Zero-point isotope shift between ⁷⁵As⁷⁸Se and ⁷⁵As⁸⁰Se

The ²Π state of ⁷⁵As⁷⁸Se, not rotating and with electron spin ignored, is modelled in cm⁻¹ on the whole line by

H = −1.12987 d²/dx² + V, V = 34540y² + 1400y³ − 600y⁴ − 1700y⁵, y = 1 − e⁻ˣ < 1.

Here x = 1.6(r − 2.177) for a bond length r in Å, and the reduced mass 38.195 u gives the kinetic coefficient K = 1.12987. V was fitted to CCSD(T)/def2-TZVPP energies from 1.96 to 2.45 Å (rms error 0.9 cm⁻¹ about its unrounded minimum) and made to keep a single well outside that range; the rounded numbers define H.

For ⁷⁵As⁸⁰Se (reduced mass 38.6692 u) V is the same and K = 1.11602. With E(K) the lowest eigenvalue, bound Δ = E(1.12987) − E(1.11602), and the rms spread of r in ⁷⁵As⁷⁸Se. All claims are about this model, not about experiment.

Bounds, including derived ones and any figure marked "at least", are rounded outwards (lower ones down, upper ones up). Percentages of Δ come from the printed bounds, and ⟨V⟩ is the printed upper bound less the kinetic energy.

Sturm's theorem gives V ≥ 33640y², a Morse curve, so at each K used below

E(K) ≥ √(33640K) − K/4.

This is 194.67 for ⁷⁵As⁷⁸Se and 193.48 for ⁷⁵As⁸⁰Se. The state exp(−px − be⁻ˣ) has kinetic energy Kp/2. For ⁷⁵As⁷⁸Se, p = 174.33 and b = 174.8 give 98.485119 and ⟨V⟩ ≈ 98.777616, so E ≤ 197.262735, with energy variance 0.2627. For ⁷⁵As⁸⁰Se, p = 175.53 and b = 176 give 97.947495 and ⟨V⟩ ≈ 98.104273, so E ≤ 196.051768, with energy variance 0.3005. From V ≥ 33600y², the next levels are at least 581.9 and 578.4. Temple's inequality subtracts 0.2627/384.64 and 0.3005/382.35, leaving the lower bounds 197.262051 and 196.050981.

Subtracting gives −1.4 ≤ Δ ≤ 3.8 with the Morse bound, which does not even fix the sign. But H is linear in K, so E(K) is concave, and the slope Δ/0.01385 lies between those of chords reaching a distance h further out on either side, to fictitious masses. Errors in E are then multiplied by 0.01385/h, while curvature costs more as h grows. With h = 0.2, the Morse formula gives E(1.32987) ≥ 211.17 and E(0.91602) ≥ 175.31, so

(211.17 − 197.262735)/0.2 ≤ Δ/0.01385 ≤ (196.051768 − 175.31)/0.2, or 0.96 ≤ Δ ≤ 1.44.

The table repeats this with three grades of bound on E, each also calculated at the fictitious masses. The last multiplies the trial state by a sextic in y (6 ms per mass), which gives [197.2625149, 197.2625150] and [196.0515107, 196.0515108] for the two real ones.

Δ from | Morse | Temple | Temple, 7 functions
subtraction | [−1.4, 3.8] | [1.2102, 1.2118] | [1.2110041, 1.2110043]
h = 0.6 | [1.00, 1.49] | [1.07, 1.45] | [1.07, 1.45]
h = 0.2 | [0.96, 1.44] | [1.15, 1.28] | [1.15, 1.28]
h = 0.04 | [0.2, 2.2] | [1.196, 1.227] | [1.196, 1.226]
h = 0.01 | [−2.4, 4.8] | [1.203, 1.219] | [1.204, 1.218]
h = 0.002 | [−17, 20] | [1.201, 1.221] | [1.2067, 1.2154]

With the Morse bound, chords at h = 0.2 narrow the width from 429% of Δ to 40%. With Temple's, subtraction (0.13% of Δ) beats the best chords (1.3%, at h = 0.01). With 7 functions, subtraction (1.7×10⁻⁵% of Δ) beats the best chords (0.72%, at h = 0.002). The table's best ends give 1.2110041 ≤ Δ ≤ 1.2110043 cm⁻¹. The harmonic rule √34540·(√1.12987 − √1.11602) = 1.2145175 is too high by at least 0.0035; less the Morse term 0.01385/4 it is 1.2110550, too high by at least 5.0×10⁻⁵.

The slope dE/dK is ⟨−d²/dx²⟩. Chords to K = 1.12987 ± 0.001, with 11 functions, put it between 87.148 and 87.187, so Heisenberg's inequality gives Var x ≥ 1/(4·87.187). In the other direction, the sum rule Σₙ(Eₙ − E₀)|x₀ₙ|² = 1.12987 gives Var x ≤ 1.12987/(E₁ − E₀). From V ≥ 33600y², E₂ ≥ 967, and Lehmann's method with 10 functions proves E₁ − E₀ ≥ 392.908. Dividing by the scale 1.6 Å⁻¹, the rms spread of r in ⁷⁵As⁷⁸Se lies in [3.3467, 3.3516] pm. A grid solution has 3.3493 pm, with 0.27% of the sum rule beyond n = 1 (both uncertified). The harmonic value 3.34227 pm is too low by at least 0.0044 pm.

Gaps and ratios use the printed bounds unless stated. Intermediate decimals and uncertified values are each rounded from full precision.